The saturation field of the spin-(3/2, ½) Heisenberg sawtooth chain

Each cell n ∈ ℤ has spins aₙ and bₙ of lengths 3/2 and ½ (ħ = 1), and

H = H₀ − h Sᶻ_total, with H₀ = Σₙ [−aₙ·bₙ − bₙ·aₙ₊₁ + 2 aₙ·aₙ₊₁].

Bracket h_sat, the least h at which the polarized state is a ground state.

Upper bounds are rounded up, after adding a tiny safety margin.

The polarized state has ⟨H₀⟩ = −2 × 3/4 + 2 × 9/4 = 3 per cell. A magnon (one spin lowered by a step) of momentum k costs an eigenvalue of h + T, where the Hermitian matrix T has

T_aa = −5 + 6 cos k, T_bb = 3, T_ab = −0.5√3 (1 + e^(−ik)).

With u = cos k, det(h + T) = h² + 6uh − 2h + 16.5u − 16.5. This is h(h + 4) at k = 0 and (h + 3)(h − 11) at k = π. Over all k, the largest root in h occurs at k = π. Below it a magnon lowers the energy, so h_sat ≥ h₁ = 11, where det(h + T) = 82.5(u + 1).

For each spin let ν = s − Sᶻ and β = S⁺/√(2s). Then, summing the quadratic form over sites, H = const + β†(h + T)β + V, with

V = Σₙ [−ν(aₙ)ν(bₙ) − ν(bₙ)ν(aₙ₊₁) + 2 ν(aₙ)ν(aₙ₊₁) + (h − 5) ν(aₙ)(ν(aₙ) − 1)/3].

At h = 11, with |A|² = A†A, β†(h + T)β = Σₙ [(1/56) |a⁺ₙ − 28b⁺ₙ + a⁺ₙ₊₁|² + (55/56) |a⁺ₙ + a⁺ₙ₊₁|²]. Magnons attract through ν(aₙ)ν(bₙ) and ν(bₙ)ν(aₙ₊₁), so h₁ might not suffice.

From above, H is the sum of the translates of

K = −a₁·b₁ − b₁·a₂ + 2 a₁·a₂ − h[(1/2) (aᶻ₁ + aᶻ₂) + bᶻ₁],

whose polarized state lies below all its states with 1, 2, 3 and 4 magnons beyond h ≈ 11.00000, 9.000, 7.000 and 4.200 respectively (no larger number needs more than the highest of these), so h_sat ≤ 11.00001.

So 11 ≤ h_sat ≤ 11.00001, which is within 0.00001 of h₁.

With coupling g on aₙ·aₙ₊₁, the cluster b₁…b₃ confirms each h₁ as h_sat to 0.00001:

g | h₁ | reached at
0.5 | 2 | k = π
1 | 5 | k = π
3 | 17 | k = π
4 | 23 | k = π
6 | 35 | k = π